Barta and Temple with polynomials for a quadratic-plus-quartic potential in a ball

(a) A particle in the unit ball, with ψ = 0 on the boundary, has H = −∇² + V with V = 8r² + 30r⁴ (ħ²/2m = 1). E₀ is its lowest energy. Enclose E₀.
(b) As in (a), with V = 12r² + 30r⁴.
(c) As in (a), with V = 20r² + 30r⁴.

Bounds are rounded outwards (lower ones down, upper ones up), the second level without V is rounded down, and energy variances are rounded up. Gaps and percentages come from the rounded numbers as printed.

(a) The ground state has no node, so work among radial states. Here ∇²ψ = ψ″ + 2ψ′/r, with weight r².

If ψ > 0 inside, Barta's inequality gives E₀ ≥ inf U, where U = Hψ/ψ.

For ψ = (1 − r²)(1 − 3r²/7) = 1 − 10r²/7 + 3r⁴/7, Hψ = 60/7 − 4r²/7 + 130r⁴/7 − 276r⁶/7 + 90r⁸/7, and
  (7 − 3r²)(U − 60/7) = 572r²/7 + 186r⁴ − 90r⁶ = r⁴(186 − 90r²) + 572r²/7 ≥ 0
so E₀ ≥ 60/7 > 8.57.

For ψ = (1 − r²)(1 − 17r²/12 + 3r⁴/4) = 1 − 29r²/12 + 13r⁴/6 − 3r⁶/4, Hψ = 29/2 − 106r²/3 + 253r⁴/6 − 331r⁶/6 + 59r⁸ − 45r¹⁰/2, and
  (1 − r)(1 + r)(12 − 17r² + 9r⁴)(U − 115/8) = 3/2 − 57r²/8 + 529r⁴/4 − 4261r⁶/8 + 708r⁸ − 270r¹⁰ = (1083/128)(r² − 8/19)² + r⁴(r² − 11/20)²(407 − 270r²) + 4r⁴(r² − 13/32)² + 73r⁴/6400 ≥ 0
so E₀ ≥ 115/8 > 14.37.

Without V the second level of this sector is 4π² > 39. As
  V = 8r² + 30r⁴ ≥ 0
H's second level is E₁ ≥ 39 = ρ. If E₁ ≥ ρ, then (H − E₀)(H − ρ) ≥ 0, so a state of mean energy η < ρ and variance σ² gives Temple's bounds η − σ²/(ρ − η) ≤ E₀ ≤ η.

For ψ = 1 − 3r²/2 + r⁴/2, (H − 16)ψ = −7 + 22r² + 10r⁴ − 41r⁶ + 15r⁸. Averaging over the normalized measure, ⟨rⁿ⟩ = 3/(n + 3). Then
  ‖ψ‖² = ⟨1 − 3r² + 13r⁴/4 − 3r⁶/2 + r⁸/4⟩ = 1 − 9/5 + 39/28 − 1/2 + 3/44 = 62/385
  (ψ, (H − 16)ψ) = ⟨−7 + 65r²/2 − 53r⁴/2 − 45r⁶ + 163r⁸/2 − 43r¹⁰ + 15r¹²/2⟩ = −7 + 39/2 − 159/14 − 15 + 489/22 − 129/13 + 3/2 = −53/1001
  ‖(H − 16)ψ‖² = ⟨49 − 308r² + 344r⁴ + 1014r⁶ − 1914r⁸ − 160r¹⁰ + 1981r¹² − 1230r¹⁴ + 225r¹⁶⟩ = 49 − 924/5 + 1032/7 + 338 − 522 − 480/13 + 1981/5 − 3690/17 + 675/19 = 789641/146965
so η = 16 + (−53/1001)/(62/385) = 12631/806 and σ² = (789641/146965)/(62/385) − (265/806)² < 33.3. Thus E₀ ≥ 12631/806 − 33.3/(39 − 12631/806) > 14.24.

So 14.37 ≤ E₀ ≤ 15.68, a gap of 12% of the kinetic energy (10.5). Numerically (uncertified) E₀ ≈ 14.780. On the same scale the lower bounds 8.57, 14.37 and 14.24 miss it by 59%, 3.9% and 5.1%, and the upper by 8.6%.

(b) For ψ = (1 − r²)(1 − 3r²/7) = 1 − 10r²/7 + 3r⁴/7, Hψ = 60/7 + 24r²/7 + 90r⁴/7 − 264r⁶/7 + 90r⁸/7, and
  (7 − 3r²)(U − 60/7) = 768r²/7 + 174r⁴ − 90r⁶ = r⁴(174 − 90r²) + 768r²/7 ≥ 0
so E₀ ≥ 60/7 > 8.57.

For ψ = (1 − r²)(1 − 3r²/2 + 5r⁴/6) = 1 − 5r²/2 + 7r⁴/3 − 5r⁶/6, Hψ = 15 − 104r²/3 + 35r⁴ − 47r⁶ + 60r⁸ − 25r¹⁰, and
  (1 − r)(1 + r)(6 − 9r² + 5r⁴)(U − 15) = 17r² − 207r⁶ + 360r⁸ − 150r¹⁰ = r⁴(r² − 3/5)²(180 − 150r²) + 63r²(r² − 18/35)² + 59r²/175 ≥ 0
so E₀ ≥ 15.

As
  V = 12r² + 30r⁴ ≥ 0
H's second level is E₁ ≥ 39 = ρ.

For ψ = 1 − 8r²/5 + 3r⁴/5, (H − 16)ψ = −32/5 + 128r²/5 + 6r⁴/5 − 204r⁶/5 + 18r⁸. Averaging over the normalized measure, ⟨rⁿ⟩ = 3/(n + 3). Then
  ‖ψ‖² = ⟨1 − 16r²/5 + 94r⁴/25 − 48r⁶/25 + 9r⁸/25⟩ = 1 − 48/25 + 282/175 − 16/25 + 27/275 = 288/1925
  (ψ, (H − 16)ψ) = ⟨−32/5 + 896r²/25 − 218r⁴/5 − 684r⁶/25 + 84r⁸ − 1332r¹⁰/25 + 54r¹²/5⟩ = −32/5 + 2688/125 − 654/35 − 228/25 + 252/11 − 3996/325 + 54/25 = 9008/125125
  ‖(H − 16)ψ‖² = ⟨1024/25 − 8192r²/25 + 640r⁴ + 14592r⁶/25 − 57948r⁸/25 + 20592r¹⁰/25 + 42696r¹²/25 − 7344r¹⁴/5 + 324r¹⁶⟩ = 1024/25 − 24576/125 + 1920/7 + 4864/25 − 15804/25 + 4752/25 + 42696/125 − 1296/5 + 972/19 = 3088/665
so η = 16 + (9008/125125)/(288/1925) = 19283/1170 and σ² = (3088/665)/(288/1925) − (563/1170)² < 30.9. Thus E₀ ≥ 19283/1170 − 30.9/(39 − 19283/1170) > 15.10.

So 15.10 ≤ E₀ ≤ 16.49, a gap of 13% of the kinetic energy (10.7). Numerically (uncertified) E₀ ≈ 15.690. On the same scale the lower bounds 8.57, 15.00 and 15.10 miss it by 67%, 6.4% and 5.5%, and the upper by 7.5%.

(c) For ψ = (1 − r²)(1 − 5r²/3 + r⁴) = 1 − 8r²/3 + 8r⁴/3 − r⁶, Hψ = 16 − 100r²/3 + 56r⁴/3 − 80r⁶/3 + 60r⁸ − 30r¹⁰, and
  (1 − r)(1 + r)(3 − 5r² + 3r⁴)(U − 16) = 28r² − 72r⁴ − 32r⁶ + 180r⁸ − 90r¹⁰ = r²(r² − 1/2)²[90r²(1 − r²) + 49/2] + 56r²(r² − 5/8)² ≥ 0
so E₀ ≥ 16.

As
  V = 20r² + 30r⁴ ≥ 0
H's second level is E₁ ≥ 39 = ρ.

For ψ = 1 − 3r²/2 + r⁴/2, (H − 19)ψ = −10 + 77r²/2 − 19r⁴/2 − 35r⁶ + 15r⁸. Averaging over the normalized measure, ⟨rⁿ⟩ = 3/(n + 3). Then
  ‖ψ‖² = ⟨1 − 3r² + 13r⁴/4 − 3r⁶/2 + r⁸/4⟩ = 1 − 9/5 + 39/28 − 1/2 + 3/44 = 62/385
  (ψ, (H − 19)ψ) = ⟨−10 + 107r²/2 − 289r⁴/4 − 3r⁶/2 + 251r⁸/4 − 40r¹⁰ + 15r¹²/2⟩ = −10 + 321/10 − 867/28 − 1/2 + 753/44 − 120/13 + 3/2 = 93/5005
  ‖(H − 19)ψ‖² = ⟨100 − 770r² + 6689r⁴/4 − 63r⁶/2 − 11619r⁸/4 + 1820r¹⁰ + 940r¹² − 1050r¹⁴ + 225r¹⁶⟩ = 100 − 462 + 20067/28 − 21/2 − 34857/44 + 420 + 188 − 3150/17 + 675/19 = 253839/24871
so η = 19 + (93/5005)/(62/385) = 497/26 and σ² = (253839/24871)/(62/385) − (3/26)² < 63.4. Thus E₀ ≥ 497/26 − 63.4/(39 − 497/26) > 15.9.

So 16.0 ≤ E₀ ≤ 19.2, a gap of 29% of the kinetic energy (11.1). Numerically (uncertified) E₀ ≈ 17.44. On the same scale the lower bounds 16.0 and 15.9 miss it by 13% and 14%, and the upper by 16%.